Bottom of the lowest band, from local energies, in a tetragonal lattice with space group P4̄2c

A particle in the infinite continuum has H = −∇² + V, where

V = −0.8 C₁ − 0.8 C₂ + 1.5 C₃
C₁ = cos x + cos y
C₂ = cos x sin z − cos y sin z
C₃ = sin x sin y sin 2z

The coordinates are the phases bᵢ·r of the cell's reciprocal basis, so ∇² = ∂x² + ∂y² + 0.25∂z², with energies in units of ħ²b₁²/2m. Reciprocal vectors G = (h, j, l) have integer entries, and |G|² = h² + j² + 0.25l². Bound the least energy E₀, which is measured from V's mean.

Bounds are rounded outwards (lower ones down, upper ones up). Percentages come from the printed numbers.

Term by term V ≥ −(0.8×2 + 0.8×2 + 1.5×1) = −4.7, and subdividing the cell proves V ≥ v = −2.07. To improve on E₀ ≥ −2.07, write H = (∇ + ∇S)†·(∇ + ∇S) + ε, with S real and periodic. Here ε = V + ∇²S − |∇S|² is the local energy of exp(−S). The first term is nonnegative and annihilates exp(−S), so min ε ≤ E₀ ≤ max ε (Barta).

Build S from C₁, C₂ and C₃. Each symmetrized wave C below has −∇²C = tC, so its coefficient in ∇Cᵢ·∇Cⱼ is that in CᵢCⱼ times (tᵢ + tⱼ − t)/2.

wave | t | size at most
C₁ | 1 | 2
C₂ | 1.25 | 2
C₃ | 3 | 1
C₄ = cos 2z | 1 | 1
C₅ = cos x cos y | 2 | 1
C₆ = cos x cos y cos 2z | 3 | 1
C₇ = cos 2x + cos 2y | 4 | 2
C₈ = cos 4z | 4 | 1
C₉ = cos 2x sin z − cos 2y sin z | 4.25 | 2
C₁₀ = cos 2x cos 2z + cos 2y cos 2z | 5 | 2
C₁₁ = sin 2x sin y cos z − sin x sin 2y cos z | 5.25 | 2
C₁₂ = sin 2x sin y sin 2z + sin x sin 2y sin 2z | 6 | 2
C₁₃ = sin 2x sin y cos 3z − sin x sin 2y cos 3z | 7.25 | 2
C₁₄ = cos 2x cos 2y | 8 | 1
C₁₅ = cos 2x cos 4z + cos 2y cos 4z | 8 | 2
C₁₆ = cos 2x cos 2y cos 4z | 12 | 1

C₁² = 1 + 2 C₅ + (1/2) C₇, so |∇C₁|² = 1 − (1/2) C₇
C₁C₂ = (1/2) C₉, so ∇C₁·∇C₂ = −(1/2) C₉
C₁C₃ = (1/2) C₁₂, so ∇C₁·∇C₃ = −(1/2) C₁₂
C₂² = 1/2 − (1/2) C₄ − C₅ + C₆ + (1/4) C₇ − (1/4) C₁₀, so |∇C₂|² = 5/8 − (3/8) C₄ − (1/4) C₅ − (1/4) C₆ − (3/16) C₇ + (5/16) C₁₀
C₂C₃ = (1/4) C₁₁ − (1/4) C₁₃, so ∇C₂·∇C₃ = −(1/8) C₁₁ + (3/8) C₁₃
C₃² = 1/8 − (1/8) C₇ − (1/8) C₈ + (1/8) C₁₄ + (1/8) C₁₅ − (1/8) C₁₆, so |∇C₃|² = 3/8 − (1/8) C₇ − (1/8) C₈ − (1/8) C₁₄ − (1/8) C₁₅ + (3/8) C₁₆

For S = s₁C₁ + s₂C₂ + s₃C₃, ε has mean −s₁² − 0.625 s₂² − 0.375 s₃², and its terms include C₁ times −0.8 − s₁, C₂ times −0.8 − 1.25 s₂ and C₃ times 1.5 − 3 s₃.

The coefficients −0.8, −0.64 and 0.5 would make ∇²S cancel V. Tuned for a term-by-term estimate, S = −0.13 C₁ − 0.25 C₂ + 0.5 C₃ gives
ε = −0.1497125 − 0.67 C₁ − 0.4875 C₂ + 0.0234375 C₄ + 0.015625 C₅ + 0.015625 C₆ + 0.05141875 C₇ + 0.03125 C₈ + 0.0325 C₉ − 0.01953125 C₁₀ − 0.03125 C₁₁ − 0.065 C₁₂ + 0.09375 C₁₃ + 0.03125 C₁₄ + 0.03125 C₁₅ − 0.09375 C₁₆.
The waves add up to at most 3.1754 in size, so E₀ ≥ −3.326, which is no better than v.

Tuned for the true minimum, S = −0.38 C₁ − 0.32 C₂ + 0.36 C₃ gives
ε = −0.257 − 0.42 C₁ − 0.4 C₂ + 0.42 C₃ + 0.0384 C₄ + 0.0256 C₅ + 0.0256 C₆ + 0.1076 C₇ + 0.0162 C₈ + 0.1216 C₉ − 0.032 C₁₀ − 0.0288 C₁₁ − 0.1368 C₁₂ + 0.0864 C₁₃ + 0.0162 C₁₄ + 0.0162 C₁₅ − 0.0486 C₁₆.
Subdivision proves −0.913 ≤ ε ≤ 0.87 everywhere.

Since min ε is concave in S, it can be maximized numerically, and then proved by subdivision. The listed waves join S in order of their terms' sizes in the last ε above. The shortfall is measured from the upper end of −0.6956 ≤ E₀ ≤ −0.6955, which Ritz's method and a Schur complement give in 498 fully symmetric functions (the ground state is positive, so it has that symmetry).

waves in S | rounded coefficients of C₁, C₂, C₃ | E₀ ≥ | relative shortfall | time
C₁, C₂ and C₃ | −0.39, −0.32, 0.36 | −0.911 | 31% | 0.6 s
+ C₉, C₁₂ | −0.38, −0.30, 0.37 | −0.899 | 29% | 1.5 s
+ C₇, C₁₀, C₁₃ | −0.51, −0.40, 0.40 | −0.818 | 18% | 0.6 s
+ C₄, C₅, C₆, C₈, C₁₁, C₁₄, C₁₅, C₁₆ | −0.52, −0.42, 0.43 | −0.750 | 7.8% | 0.9 s
+ 16 more from the previous row's ε | −0.57, −0.46, 0.45 | −0.722 | 3.8% | 1.2 s

Second-order perturbation theory gives −0.8²×1/1 − 0.8²×(1/2)/1.25 − 1.5²×(1/8)/3 ≈ −0.9898, which is provably too low, by about 42% of |E₀|.

Scale V by λ, and compare the first row's bound and relative shortfall with those of the Schur complement on the 8 functions of least t, which lowers λV among the rest to a floor proved afresh for each λ. Barta's bounds use the unrounded coefficients.

λ | E₀ at most | floor of λV | rounded coefficients in S | Barta | Schur
0.25 | −0.059560 | −0.516 | −0.16, −0.13, 0.11 | −0.1138 (91%) | −0.059607 (0.079%)
1 | −0.6955 | −2.07 | −0.39, −0.32, 0.36 | −0.911 (31%) | −0.717 (3.1%)
4 | −4.68 | −8.25 | −0.81, −0.72, 1.00 | −5.31 (13%) | −6.36 (36%)
16 | −24.0 | −33 | −1.6, −1.5, 2.4 | −26.2 (9.2%) | −35.7 (49%)

Barta's bound is the higher only at λ = 4 and 16.